Quantum Max Cut on a 3-regular graph with 8 vertices and 12 edges, with weights

On 8 qubits, hᵢⱼ = (1 − SWAPᵢⱼ)/2 projects on a singlet. Bound the top eigenvalue λ of Σ w hᵢⱼ over the 12 edges:
w = 2 on 1–2, 1–3, 2–3, 2–5, 3–4, 4–7, 5–6, 6–7, 6–8, 7–8
w = 1 on 1–8, 4–5

Bounds are rounded outwards (lower ones down, upper ones up). Percentages come from the printed bounds, and the share of λ that the matching achieves is rounded down.

Any state's score bounds λ from below. A maximum cut, {1,3,5,7} | {2,4,6,8}, misses 1–3, 6–8, and scores 18/2 as a product state. Singlets on the matching 1–2, 3–4, 5–6, 7–8 leave 1/4 on the other edges, and score 8 + 14/4 = 11.5.

From above, a star of d edges has Σh ≤ (d+1)/2, so the positive parts of 2⟨h⟩ − 1 form a fractional matching. Its dual, yᵢ + yⱼ ≥ w with y = 1 on every vertex, gives λ ≤ (22 + 8)/2 = 15.

Squares of Hermitian operators are nonnegative, and expand by h² = h and {hᵢⱼ, hᵢₖ} = (hᵢⱼ + hᵢₖ − hⱼₖ)/2. Images are under the 4 symmetries generated by (2 3)(4 5)(6 7) and (1 8)(2 6)(3 7).
  (8 − 5(h₂₅ + h₅₆) − h₄₅)² = 64 − 40(h₂₅ + h₅₆) − 10h₄₅ − 2.5(h₂₄ + h₄₆) − 12.5h₂₆, weight 3, 2 images
  (3 − 2(h₁₂ + h₁₃ + h₂₃))² = 9 − 6(h₁₂ + h₁₃ + h₂₃), weight 20, 2 images
The weighted sum is ≥ 0, with constant 2×3×64 + 2×20×9 = 744. Dropping non-edges, each coefficient of −h should reach 60w:
  1–2, 1–3, 6–8, 7–8: 20×6 = 120
  1–8: 0, short by 60
  2–3, 6–7: 20×6 = 120
  2–5, 3–4, 4–7, 5–6: 3×40 = 120
  4–5: 2×3×10 = 60
Since h ≤ 1, λ ≤ (744 + 60)/60 = 13.4.

Diagonalization certifies 12.47668 ≤ λ ≤ 12.47669. Measured from the lower end, the stars are 20% off and these squares 7.4%. At level k of a hierarchy, a semidefinite program finds the best sum of squares of degree-k polynomials in Paulis or swaps:
  Pauli level 1 (10 moments): λ ≤ 16.9906, 36% off
  swap level 1 (73 moments): λ ≤ 12.7562, 2.2% off
  Pauli level 2 (73 moments): λ ≤ 12.5268, 0.40% off
  swap level 1 plus products of two edges (187 moments, 0.1 s): λ ≤ 12.47669, <0.001% off

Uncertified ⟨h⟩ at swap level 1 (in brackets, the top eigenstate), for one edge of each symmetry class: 0.40 (0.36) on 1–2, 0.86 (0.90) on 1–8, 0.65 (0.67) on 2–3, 0.70 (0.69) on 2–5, 0.48 (0.50) on 4–5.

Total spin 4 scores 0. For each lower total spin S, the top eigenvalue, and its bound from swap level 1 with ⟨hS²⟩ = S(S+1)⟨h⟩ imposed:
  S = 3, irrep [7,1], dimension 8 − 1 = 7: 5; bound 5.065
  S = 2, irrep [6,2], dimension 28 − 8 = 20: 9.069; bound 9.312
  S = 1, irrep [5,3], dimension 56 − 28 = 28: 11.519; bound 11.890
  S = 0, irrep [4,4], dimension 70 − 56 = 14: x/2 ≈ 12.477, where x⁴ − 60x³ + 1260x² − 10896x + 31872 = 0; bound 12.726
Only S = 0 has a bound reaching λ.

By the printed squares alone, the matching achieves 11.5/13.4 ≥ 85.8% of λ.